Two-electron density-matrix bounds for disulfur dinitride (N₂S₂), (14e, 12o)

The model geometry is planar D2h, with these bond lengths in Å: N1–S1, N2–S1, N1–S2, N2–S2 1.65. Angle: N2–S1–N1 90°. H is the Coulomb Hamiltonian of 14 electrons in the 12 natural orbitals of a ¹Ag CASSCF/def2-SVP solution, with 16 inner orbitals (6 ag, 1 b₂g, 1 b₃g, 4 b₁u, 3 b₂u, 1 b₃u) kept full. This finite model is defined by its integrals in double precision, and its lower bounds say nothing about the continuum.

Orbitals (D2h labels; main atomic weights):
1 (b₃u): π(N–S); S 3p 61%, N 2p 38%
2 (b₂g): nonbonding π; S 3p 100%
3 (ag): σ(N–S); S 3p 53%, N 2p 39%
4 (b₁u): σ(N–S); S 3p 50%, N 2p 48%
5 (b₃g): σ(N–S); N 2p 54%, S 3p 44%
6 (b₂u): σ(N–S); N 2p 72%, S 3p 21%
7 (b₁g): nonbonding π; N 2p 97%
8 (b₃u): π*(N–S); N 2p 62%, S 3p 38%
9 (ag): σ*(N–S); S 3p 34%, N 2p 33%
10 (b₁u): σ*(N–S); N 2p 43%, S 3p 33%
11 (b₃g): σ*(N–S); S 3p 54%, N 2p 44%
12 (b₂u): σ*(N–S); S 3p 57%, N 2s 18%, non-valence 11%

The determinant Φ with occupations |222222200000⟩ lies at −903.4418 hartree. E is H's lowest singlet eigenvalue, in millihartree (mEh) from there, and −E will be called the correlation energy. How closely does each positivity condition bound E, and what does it forbid?

Energy bounds are rounded outwards (lower ones down, upper ones up). The gaps and percentages that follow come from the printed numbers, and are rounded down where marked ≥.

⟨H⟩ is linear in the one- and two-electron density matrices (the moments), so its minimum under conditions that every state obeys is a lower bound, here certified in interval arithmetic. The minimizing moments are called the optimum. With annihilators a, occupations n = a†a and their total N, ⟨B†B⟩ ≥ 0 for any linear combination B of monomials aa (D), a†a† (Q) or a†a (G). For aaa (T1) or a†aa (T2), the three-electron terms cancel in ⟨B†B + BB†⟩ ≥ 0. The moments are spin-invariant, and obey the sum rules ⟨X(N − 14)⟩ = ⟨XS_z⟩ = 0 for X = 1 or a†a. So the 14 electrons form 28 singlet and 63 triplet pairs, and the 10 holes 15 and 30. The 783 distinct moments fill blocks of these sizes.
operators | Ag | B₁g | B₂g | B₃g | Au | B₁u | B₂u | B₃u
D, Q, spin 0 | 17 | 8 | 8 | 9 | 8 | 10 | 10 | 8
D, Q, spin 1 | 5 | 8 | 8 | 9 | 8 | 10 | 10 | 8
G, spin 0 | 22 | 16 | 16 | 18 | 16 | 20 | 20 | 16
G, spin 1 | 22 | 16 | 16 | 18 | 16 | 20 | 20 | 16
T1, spin 1/2 | 74 | 69 | 69 | 74 | 68 | 74 | 74 | 70
T1, spin 3/2 | 26 | 29 | 29 | 26 | 34 | 26 | 26 | 24
T2, spin 1/2 | 224 | 208 | 208 | 224 | 204 | 224 | 224 | 212
T2, spin 3/2 | 100 | 98 | 98 | 100 | 102 | 100 | 100 | 94

H couples Φ by V = 152 mEh to a function with occupations |222222020000⟩ that lies Δ = 487 above it, so those two alone reach about Δ/2 − √(V² + Δ²/4) = −44. Full CI (21,578 ¹Ag functions) gives a state Ψ with the leading weights |222222200000⟩ 0.873, |222222020000⟩ 0.034, |222221111000⟩ 0.0087, |222122110010⟩ 0.0065, |222212110100⟩ 0.0063, |222112200110⟩ 0.0047 and occupations 1.986, 1.981, 1.980, 1.963, 1.963, 1.959, 1.898, 0.133, 0.039, 0.036, 0.033, 0.031. Ψ proves E ≤ −199.876 and is numerically exact, so a lower bound's gap to that is its own slack. Among cheaper upper bounds, CISD (101 functions) gives −178, CISDT (707 functions) gives −182.5 and CISDTQ (3,221 functions) gives −198.69.

In the ladder, Pauli caps each spin orbital at one electron. An eigenvalue is the least value of a condition's mean square over B with coefficients of norm 1, and the last column has those below −10⁻⁵ of the next two conditions, at each optimum.
conditions | E ≥ | gap | gap over −E | seconds | eigenvalues
D | −14673 | 14473.124 | 7241% | 0.2 | Q −2.5, G −21
D+Pauli | −11938 | 11738.124 | 5873% | 0.2 | Q −1.0, G −12
DQ | −3268 | 3068.124 | 1535% | 0.2 | G −4.0, T1 −0.50
DG | −240.6 | 40.724 | 20% | 0.3 | Q −0.076, T1 −0.066
DQG | −224.9 | 25.024 | 13% | 0.3 | T1 −0.0093, T2 −0.017
DQG+T1 | −213.62 | 13.744 | 6.9% | 1.1 | T2 −0.0059
DQG+T2 | −201.467 | 1.591 | 0.80% | 9.9 | –
DQG+T1+T2 | −201.467 | 1.591 | 0.80% | 11 | –

D alone lets orbital 6 [σ(N–S)] hold 2.84 electrons, and Pauli closes 19% of the D gap.

The D+Pauli optimum violates Q, for example on orbitals 3 [σ(N–S)] and 7 [nonbonding π]. For B = a†₃↑a†₇↑, B†B = (1−n₃↑)(1−n₇↑) = 1 − n₃↑ − n₇↑ + n₃↑n₇↑ has the mean 0.001 in Ψ, but −0.847 in that optimum. In all, Q closes 74% of the D+Pauli gap. Imposing this inequality alone gives E ≥ −11901, or 0.4% of the gain from Q. All of Q on these 2 orbitals gives E ≥ −11874, or 0.7% of that gain.

The DQ optimum violates G, for example on orbitals 10, 11 [σ*(N–S)]. For B = a†₁₀↑a₁₁↑, B†B = (1−n₁₀↑)n₁₁↑ = n₁₁↑ − n₁₀↑n₁₁↑ has the mean 0.016 in Ψ, but −0.825 in that optimum. In all, G closes 99.2% of the DQ gap. Imposing this inequality alone gains next to nothing. All of G on these 2 orbitals gains next to nothing.

The DG optimum violates Q, for example on orbitals 1 [π(N–S)], 7 [nonbonding π] and 8 [π*(N–S)]. Take B₁ = a†₈↑a†₈↓, B₂ = a†₇↑a†₇↓ and B₃ = a†₁↑a†₁↓.
rounded mean of | Ψ | DG
B₁†B₁ = (1−n₈↑)(1−n₈↓) = 1 − n₈↑ − n₈↓ + n₈↑n₈↓ | 0.912 | 0.906
B₂†B₂ = (1−n₇↑)(1−n₇↓) = 1 − n₇↑ − n₇↓ + n₇↑n₇↓ | 0.038 | 0.043
B₃†B₃ = (1−n₁↑)(1−n₁↓) = 1 − n₁↑ − n₁↓ + n₁↑n₁↓ | 0.001 | 0.007
B₁†B₂ = a₈↓a₈↑a†₇↑a†₇↓ = a†₇↑a†₇↓a₈↓a₈↑ | −0.183 | −0.202
B₁†B₃ = a₈↓a₈↑a†₁↑a†₁↓ = a†₁↑a†₁↓a₈↓a₈↑ | −0.027 | −0.079
B₂†B₃ = a₇↓a₇↑a†₁↑a†₁↓ = a†₁↑a†₁↓a₇↓a₇↑ | 0.005 | −0.013
For B = B₁ + 3B₂ + 3B₃, the last column gives ⟨B†B⟩ = 0.906 + 9×0.043 + 9×0.007 − 6×0.202 − 6×0.079 − 18×0.013 = −0.564, against 0.093 in Ψ. In all, Q closes 39% of the DG gap. Imposing this 3×3 block alone gives E ≥ −239.8, or 5.1% of the gain from Q. All of Q on these 3 orbitals gives E ≥ −239.4, or 7.6% of that gain.

The DQG optimum violates T1, for example on orbitals 2, 7 [nonbonding π] and 8 [π*(N–S)]. Take B₁ = a₇↑a₂↓a₂↑ and B₂ = a₈↓a₈↑a₇↑ (braces are anticommutators).
rounded mean of | Ψ | DQG
{B₁†, B₁} = n₂↑n₂↓n₇↑ + (1−n₂↑)(1−n₂↓)(1−n₇↑) = 1 − n₂↑ − n₂↓ − n₇↑ + n₂↑n₂↓ + n₂↑n₇↑ + n₂↓n₇↑ | 0.9355 | 0.9242
{B₂†, B₂} = n₇↑n₈↑n₈↓ + (1−n₇↑)(1−n₈↑)(1−n₈↓) | 0.0072 | 0.0026
{B₁†, B₂} = [n₇↑ + (1−n₇↑)]a†₂↑a†₂↓a₈↓a₈↑ = a†₂↑a†₂↓a₈↓a₈↑ | −0.0640 | −0.0781
In the last column the cross term's size exceeds the Cauchy–Schwarz limit √(0.9242×0.0026) = 0.0490. For B = B₁ + 8B₂, ⟨B†B + BB†⟩ = 0.9242 + 64×0.0026 − 16×0.0781 = −0.1590, against 0.3723 in Ψ. In all, T1 closes 45% of the DQG gap. Imposing this 2×2 block alone gains next to nothing. All of T1 on these 3 orbitals gains next to nothing.

The DQG optimum violates T2, for example on orbitals 4 [σ(N–S)], 7 [nonbonding π] and 8 [π*(N–S)]. For B = a†₄↑a₈↑a₇↑, {B†, B} = (1−n₄↑)n₇↑n₈↑ + n₄↑(1−n₇↑)(1−n₈↑) = n₄↑ − n₄↑n₇↑ − n₄↑n₈↑ + n₇↑n₈↑ has the mean 0.003 in Ψ, but −0.003 in that optimum. In all, T2 closes 94% of the DQG gap. Imposing this inequality alone gains next to nothing. All of T2 on these 3 orbitals gains next to nothing.

The DQG+T1 optimum violates T2, for example on orbitals 1 [π(N–S)], 2, 7 [nonbonding π] and 8 [π*(N–S)]. Take B₁ = a†₇↓a₇↑a₂↑, B₂ = a†₂↓a₈↑a₁↑ and B₃ = a†₁↓a₈↑a₂↑, with {B₁†, B₂} = 0.
rounded mean of | Ψ | DQG+T1
{B₁†, B₁} = n₂↑n₇↑(1−n₇↓) + (1−n₂↑)(1−n₇↑)n₇↓ = n₇↓ + n₂↑n₇↑ − n₂↑n₇↓ − n₇↑n₇↓ | 0.0134 | 0.0128
{B₂†, B₂} = n₁↑(1−n₂↓)n₈↑ + (1−n₁↑)n₂↓(1−n₈↑) | 0.0056 | 0.0074
{B₃†, B₃} = (1−n₁↓)n₂↑n₈↑ + n₁↓(1−n₂↑)(1−n₈↑) | 0.0021 | 0.0014
{B₁†, B₃} = −[n₂↑ + (1−n₂↑)]a†₁↓a†₇↑a₈↑a₇↓ = −a†₁↓a†₇↑a₈↑a₇↓ | −0.0025 | −0.0030
{B₂†, B₃} = −[n₈↑ + (1−n₈↑)]a†₁↑a†₁↓a₂↓a₂↑ = −a†₁↑a†₁↓a₂↓a₂↑ | −0.0021 | −0.0033
For B = B₁ + B₂ + 3B₃, the last column gives ⟨B†B + BB†⟩ = 0.0128 + 0.0074 + 9×0.0014 − 6×0.0030 − 6×0.0033 = −0.0050, against 0.0103 in Ψ. In all, T2 closes 88% of the DQG+T1 gap. Imposing this 3×3 block alone gains next to nothing. All of T2 on these 4 orbitals gives E ≥ −213.59, or 0.2% of the gain from T2.

The optima's moments, here and above, are uncertified. In this selection, n with no arrow counts both spins, and S is an orbital's spin.
rounded mean of | Ψ | DQG+T1+T2 | DQG+T1 | DQG | DQ
n₁ | 1.986 | 1.985 | 1.985 | 1.980 | 1.726
n₂ | 1.981 | 1.980 | 1.974 | 1.971 | 1.947
n₃ | 1.980 | 1.980 | 1.980 | 1.977 | 1.060
n₄ | 1.963 | 1.962 | 1.956 | 1.956 | 1.032
n₅ | 1.963 | 1.961 | 1.960 | 1.957 | 1.000
n₆ | 1.959 | 1.958 | 1.954 | 1.954 | 1.000
n₇ | 1.898 | 1.897 | 1.885 | 1.880 | 1.000
n₈ | 0.133 | 0.135 | 0.145 | 0.158 | 1.224
n₉ | 0.039 | 0.039 | 0.042 | 0.039 | 1.004
n₁₀ | 0.036 | 0.037 | 0.043 | 0.045 | 1.007
n₁₁ | 0.033 | 0.034 | 0.037 | 0.042 | 1.000
n₁₂ | 0.031 | 0.032 | 0.040 | 0.042 | 1.000
a†₈↑a†₈↓a₇↓a₇↑ | −0.183 | −0.183 | −0.195 | −0.205 | 0.000
a†₈↑a†₈↓a₂↓a₂↑ | −0.064 | −0.065 | −0.074 | −0.078 | 0.000
a†₉↑a†₉↓a₆↓a₆↑ | −0.053 | −0.054 | −0.062 | −0.070 | −0.043
S₇·S₈ | −0.016 | −0.016 | −0.015 | −0.015 | 0.711
S₆·S₉ | −0.010 | −0.010 | −0.010 | −0.012 | 0.092

So −201.467 ≤ E ≤ −199.876. CISD provably holds at least 178/224.9 ≥ 79.1% of the correlation energy by DQG, and 178/201.467 ≥ 88.3% by DQG+T1+T2.